A screened interlayer exciton

For layers 3 apart with screening length r₀ = 1, the attraction is modelled as v = ∫₀^∞ e^(−t) dt/√(r² + 9 + t²). In excitonic units the relative motion in the continuum plane has H = −½∇² + V, with V = −v. Enclose E, the third level with angular momentum m = 1.

Bounds are rounded outwards (lower ones down, upper ones up), and coefficients so as to lower each tangent and raise the parabola. Gaps and percentages come from the printed numbers.

On radial functions, with measure r dr, H = −½(d²/dr² + (1/r)d/dr) + 0.5/r² + V. Near 0, v ≈ 0.3102, and far out v ≈ 1/r − 5.5/r³. Since V ≥ −1/r, the Coulomb level with two nodes, n = 7/2, gives E ≥ −1²/(2·3.5²) = −2/49. V is convex in 1/r, so it lies above its tangent at r = 13, −0.00451 − 0.9107/r. Hence E ≥ −0.00451 − 0.9107²/(2·3.5²) ≥ −0.03837. V is concave in r², so it lies below the parabola −0.04027 + 0.000009754r² that touches at r = 37. Its frequency is ω = √0.000019508, so E ≤ −0.04027 + 6ω ≤ −0.01376.

Some values, each from the unrounded v:
r | r·v | V | tangent | parabola
0.7 | 0.212 | −0.303 | −1.31 | −0.0403
2 | 0.525 | −0.263 | −0.460 | −0.0402
6 | 0.877 | −0.146 | −0.156 | −0.0399
10 | 0.950 | −0.0950 | −0.0956 | −0.0393
20 | 0.987 | −0.0493 | −0.0500 | −0.0364
40 | 0.997 | −0.0249 | −0.0273 | −0.0247
60 | 0.998 | −0.0166 | −0.0197 | −0.00516
100 | 0.999 | −0.00999 | −0.0136 | 0.0573

Temple's E ≥ ⟨H⟩ − variance/(ρ − ⟨H⟩) needs a floor ρ under all but three levels of m = 1. The tangent at r = 21, with n = 9/2, gives −0.00114 − 0.9639²/(2·4.5²) ≥ −0.02409. That is used as ρ.

Lehmann's and Ritz's bounds from r (1 + αr)exp(−αr), with a geometric sequence of α chosen afresh in each row. The moments (uncertified) are Ritz's, and the variance is that of the mixture with the highest Temple bound. Gaps are relative to the binding at the best upper bound.
functions | first α | ratio | ⟨r⟩ | ⟨v⟩ | variance | lower | upper | gap/binding | seconds, given the α
3 | 0.2 | 1.2 | 26.4 | 0.0472 | 1.0e-5 | −0.0317 | −0.0298 | 0.063 | 0.02
4 | 0.2 | 1.3 | 24.7 | 0.0518 | 4.0e-6 | −0.03072 | −0.03009 | 0.021 | 0.02
5 | 0.2 | 1.3 | 24.3 | 0.0529 | 4.5e-7 | −0.030200 | −0.030125 | 0.0025 | 0.02
7 | 0.2 | 1.2 | 24.2 | 0.0530 | 1.3e-8 | −0.0301323 | −0.0301301 | 7.3e-5 | 0.02
10 | 0.2 | 1.2 | 24.2 | 0.0530 | 1.5e-9 | −0.03013049 | −0.03013027 | 7.3e-6 | 0.03
14 | 0.09 | 1.3 | 24.2 | 0.0530 | 3.2e-11 | −0.0301303169 | −0.0301303116 | 1.8e-7 | 0.03

So −0.0301303169 ≤ E ≤ −0.0301303116. Half of the variance comes from r < 3.2 with three functions, and from r < 70 with 14. Relative to the binding energy, the earlier lower bounds fall short of the best upper one by 35% (Coulomb) and 27% (tangent).

Varying r₀:
r₀ | tangent | parabola | lower | upper
0.35 | −0.03869 | −0.01378 | −0.030640 | −0.030637
0.7 | −0.03855 | −0.01377 | −0.030405 | −0.030402
1 | −0.03837 | −0.01376 | −0.030131 | −0.030130
1.4 | −0.03804 | −0.01374 | −0.029715 | −0.029712
2.8 | −0.03649 | −0.01364 | −0.028121 | −0.028119